Sharing the kinetic energy among the terms of the potential −0.25/r^(3/2) + √r in two dimensions

In the continuum in two dimensions, H = −∇² + V(r) (ħ = 1, mass ½), with V(r) = −0.25/r^(3/2) + √r. Bound the lowest level E for |m| = 1, |m| = 2 and |m| = 4 by splitting H into two one-term problems. Errors, in brackets, are relative to the kinetic energy.

Bounds are rounded outwards (lower ones down, upper ones up), and the scaled levels ε are rounded down. Errors come from the printed numbers.

Give each term a share x of T = −∇². The lowest level of a sum is at least the sum of the lowest levels, which by scaling are 0.00390625ε/x³ for −0.25/r^(3/2) and x^(1/5) ε for √r. Each ε is the level for coefficients of unit size. It depends on λ, where the centrifugal term is (λ² − ¼)/r². Validated node counts bound ε from below. The best shares make ⟨T⟩ equal in the pieces' own ground states. Next, λ²/r² can have its own shares y, so that a piece's kinetic part is proportional to x(−d²/dr² − 1/(4r²)) + yλ²/r², and its own λ is λ√(y/x). The best y make the pieces agree on ⟨1/r²⟩ too. Moments are uncertified, as is a piece's slack, which is its energy in the true state minus its lowest level. Errors are measured from the middle of the true level's interval.

For |m| = 1, λ = 1, and the true level has 2.0079337 < E < 2.0079338, ⟨T⟩ ≈ 0.468 and ⟨1/r²⟩ ≈ 0.268. With ε = −0.0178006 and 2.08626, equal shares give −0.0006 + 1.8162, or E ≥ 1.815 (41%), and ⟨T⟩ ≈ 0.00334 and 0.726. Shares 0.145 and 0.855 give −0.02281 + 2.02191, or E ≥ 1.9991 (1.9%), with ⟨T⟩ ≈ 0.472 and 0.473, and ⟨1/r²⟩ ≈ 0.353 and 0.262. With both kinds of share:
term | x | y | own λ | ε | level | ⟨1/r²⟩ | share of slack
−0.25/r^(3/2) | 0.043 | 0.2 | 2.1567 | −0.000426286 | −0.020944 | 0.271 | 93%
√r | 0.957 | 0.8 | 0.91430 | 2.04614 | 2.028232 | 0.269 | 7%
This sums to E ≥ 2.00728 (0.14%), so y removes 93% of the error. The radial function r exp(−½(r/b)²) has ⟨H⟩ ≈ 2/b² − 0.226601/b^(3/2) + 1.133√b. At b = 2.07 that is 0.4668 − 0.0761 + 1.6301, so E ≤ 2.021 (2.8%). The radial function r exp(−½(r/b)^1.5) has ⟨H⟩ ≈ 1.0386412/b² − 0.15/b^(3/2) + 1.3292786√b. At b = 1.49 that is 0.4678353 − 0.0824730 + 1.6225913, so E ≤ 2.007954 (0.0043%).

For |m| = 2, λ = 2, and the true level has 2.4493992 < E < 2.4493993, ⟨T⟩ ≈ 0.522 and ⟨1/r²⟩ ≈ 0.0939. With ε = −0.000628446 and 2.48857, equal shares give −0.00002 + 2.1664, or E ≥ 2.166 (54%), and ⟨T⟩ ≈ 0.000118 and 0.867. Shares 0.0612 and 0.9388 give −0.01071 + 2.45734, or E ≥ 2.4466 (0.54%), with ⟨T⟩ ≈ 0.525 and 0.524, and ⟨1/r²⟩ ≈ 0.112 and 0.0934. With both kinds of share:
term | x | y | own λ | ε | level | ⟨1/r²⟩
−0.25/r^(3/2) | 0.015 | 0.0741 | 4.4452 | −0.0000086634 | −0.0100271 | 0.0941
√r | 0.985 | 0.9259 | 1.9391 | 2.46679 | 2.4593448 | 0.0939
This sums to E ≥ 2.449317 (0.016%), so y removes 97% of the error. The radial function r² exp(−½(r/b)^1.6) has ⟨H⟩ ≈ 1.6830942/b² − 0.0957641/b^(3/2) + 1.4681489√b. At b = 1.8 that is 0.519474 − 0.039655 + 1.969728, so E ≤ 2.44955 (0.029%).

For |m| = 4, λ = 4, and the true level has 3.0688399 < E < 3.0688400, ⟨T⟩ ≈ 0.629 and ⟨1/r²⟩ ≈ 0.0328. With ε = −0.0000155487 and 3.08742, equal shares give −5×10⁻⁷ + 2.6878, or E ≥ 2.687 (61%), and ⟨T⟩ ≈ 2.92×10⁻⁶ and 1.08. Shares 0.0232 and 0.9768 give −0.004864 + 3.072960, or E ≥ 3.06809 (0.12%), with ⟨T⟩ ≈ 0.629 and 0.629, and ⟨1/r²⟩ ≈ 0.0362 and 0.0328. With both kinds of share:
term | x | y | own λ | ε | level | ⟨1/r²⟩
−0.25/r^(3/2) | 0.0051 | 0.0257 | 8.9793 | −0.000000159736 | −0.0047038 | 0.0330
√r | 0.9949 | 0.9743 | 3.9584 | 3.07667 | 3.0735254 | 0.0328
This sums to E ≥ 3.068821 (0.0030%), so y removes 97% of the error. The radial function r⁴ exp(−½(r/b)^1.6) has ⟨H⟩ ≈ 2.492684/b² − 0.0525171/b^(3/2) + 1.7425311√b. At b = 1.99 that is 0.6294498 − 0.0187077 + 2.4581426, so E ≤ 3.068885 (0.0072%).